Periodic minorants for the fluxonium potential φ² + 10 cos φ − cos 2φ

A Josephson junction shunted by an inductor, at half a flux quantum, has H = 4n² + V in units of its charging energy, with V = φ² + 10 cos φ − cos 2φ. Here n = −i d/dφ, and φ runs over the whole line. Bound the two lowest levels, E₀ and E₁.

Bounds, including those on π² and E₁ − E₀, are rounded outwards (lower ones down, upper ones up). Gaps come from the printed numbers.

Replacing the cosines by −11 leaves an oscillator of frequency 4, so E₀ ≥ −9.00 and E₁ ≥ −5.00. To do better, take a whole number M, put z = cos(φ/M), and keep the first J of the positive terms in φ² = M²[2(1 − z) + (1/3)(1 − z)² + (4/45)(1 − z)³ + …], for |φ| ≤ πM. Neumann cuts at ±πM only lower the levels, so in each parity the lesser of the inner level and the least V outside is a lower bound. With M = 2, V > 28.2 outside, as π² > 9.8, and J = 1 gives V ≥ −8z⁴ + 28z² − 8z − 3 inside. The inner problem's lowest even and odd states ψ have the sign of a factor G, so μₜ = ∫zᵗGψ dφ are moments of a positive measure (Handy and Bessis). Write (H − E)Gh(z) = GR, with primes for d/dz. Then ∫GRψ dφ = 0 is their recursion.
For E₀, with G = 1 and μ₀ = 1:
  R = (z² − 1)h″ + zh′ + (−8z⁴ + 28z² − 8z − 3 − E)h
  −8μₜ₊₄ + 28μₜ₊₂ − 8μₜ₊₁ + [(t² − 3) − E]μₜ − t(t − 1)μₜ₋₂ = 0
  μ₄ = −0.375 − 0.125E − μ₁ + 3.5μ₂
  μ₅ = −0.25μ₁ − 0.125Eμ₁ − μ₂ + 3.5μ₃
  μ₆ = (−25 − 7E − 56μ₁ + 198μ₂ − 2Eμ₂ − 16μ₃)/16
At E = 0.97,
  h = z⁸ − 1.6z⁷ − 3z⁶ + 4.4z⁵ + 5.4z⁴ − 5.38z³ − 6.13z² + 2.65z + 3.08
  h′ = 8z⁷ − 11.2z⁶ − 18z⁵ + 22z⁴ + 21.6z³ − 16.14z² − 12.26z + 2.65
  h″ = 56z⁶ − 67.2z⁵ − 90z⁴ + 88z³ + 64.8z² − 32.28z − 12.26
  R = −8z¹² + 12.8z¹¹ + 52z¹⁰ − 88z⁹ − 54.37z⁸ + 118.192z⁷ + 12.95z⁶ − 55.308z⁵ + 1.722z⁴ + 8.1786z³ + 0.0561z² − 0.2305z + 0.0324
R is positive for −1 < z < 1, with minimum 0.0029 at z ≈ 0.719. As h > 0 too, the local energy E + R/h exceeds E, and E₀ > 0.97 (Barta).
For E₁, with G = sin(φ/4) and μ₀ = 1:
  R = (z² − 1)h″ + (2z + 1)h′ + (−8z⁴ + 28z² − 8z − 2.75 − E)h
  −8μₜ₊₄ + 28μₜ₊₂ − 8μₜ₊₁ + [0.25(4t² + 4t − 11) − E]μₜ + tμₜ₋₁ − t(t − 1)μₜ₋₂ = 0
  μ₄ = (−11 − 4E − 32μ₁ + 112μ₂)/32
  μ₅ = (4 − 3μ₁ − 4Eμ₁ − 32μ₂ + 112μ₃)/32
  μ₆ = (−93 − 28E − 208μ₁ + 810μ₂ − 8Eμ₂ − 64μ₃)/64
At E = 1.02,
  h = z⁸ − 50z⁷ − 20z⁶ + 170z⁵ + 78z⁴ − 248z³ − 144z² + 159.7z + 118.14
  h′ = 8z⁷ − 350z⁶ − 120z⁵ + 850z⁴ + 312z³ − 744z² − 288z + 159.7
  h″ = 56z⁶ − 2100z⁵ − 600z⁴ + 3400z³ + 936z² − 1488z − 288
  R = −8z¹² + 400z¹¹ + 188z¹⁰ − 2768z⁹ − 715.77z⁸ + 4300.5z⁷ + 805.4z⁶ − 2406.5z⁵ − 277.18z⁴ + 494.56z³ + 29.2z² − 27.789z + 2.3122
R is positive for −1 < z < 1, with minimum 0.12 at z ≈ 0.132. Also h > 0, so E₁ > 1.02.

The table has the best bounds found for other M and J too, each with an exactly checked h. Diagonalization guides the choice of M, E and the highest moment, and the times leave out the lower orders run first. The gap is from E₀'s lower bound to its best upper bound, which is given below, relative to E₁ − E₀ ≈ 0.0958.

M | J | highest moment in either parity | E₀ ≥ | E₁ ≥ | gap | seconds
2 | 1 | 16 | 1.0 | 1.06 | 13 | 0.3
2 | 2 | 16 | 1.93 | 2.01 | 3.7 | 0.3
3 | 1 | 20 | 1.72 | 1.79 | 5.9 | 0.4
3 | 3 | 24 | 2.270 | 2.365 | 0.14 | 0.6
4 | 4 | 40 | 2.28351 | 2.37930 | 0.0038 | 3
5 | 8 | 48 | 2.2838675 | 2.379677908 | 1.9×10⁻⁵ | 5

For M = 3 and J = 3 the potential is −32z⁶ + 48z⁴ + 39.2z³ − 12.6z² − 56.4z + 22.8. Moments up to z⁸, z¹², z¹⁶, z²⁰ and z²⁴ give E₀ ≥ −2.1, 1.80, 2.208, 2.267 and 2.270.

From above, a Gaussian of variance v, and φ times it, have the energies
  1/v + v + 10 exp(−0.5v) − exp(−2v)
  3/v + 3v + 10(1 − v) exp(−0.5v) − (1 − 4v) exp(−2v)

oscillator states of each parity | v | E₀ ≤ | E₁ ≤
1 | 2 | 6.17 | 3.95
4 | 0.7 | 2.305 | 2.399
12 | 0.5 | 2.2838693 | 2.379677936
45 | 0.4 | 2.2838693 | 2.379677935

So the best bounds put the transition energy E₁ − E₀ in [0.09580860, 0.09581044].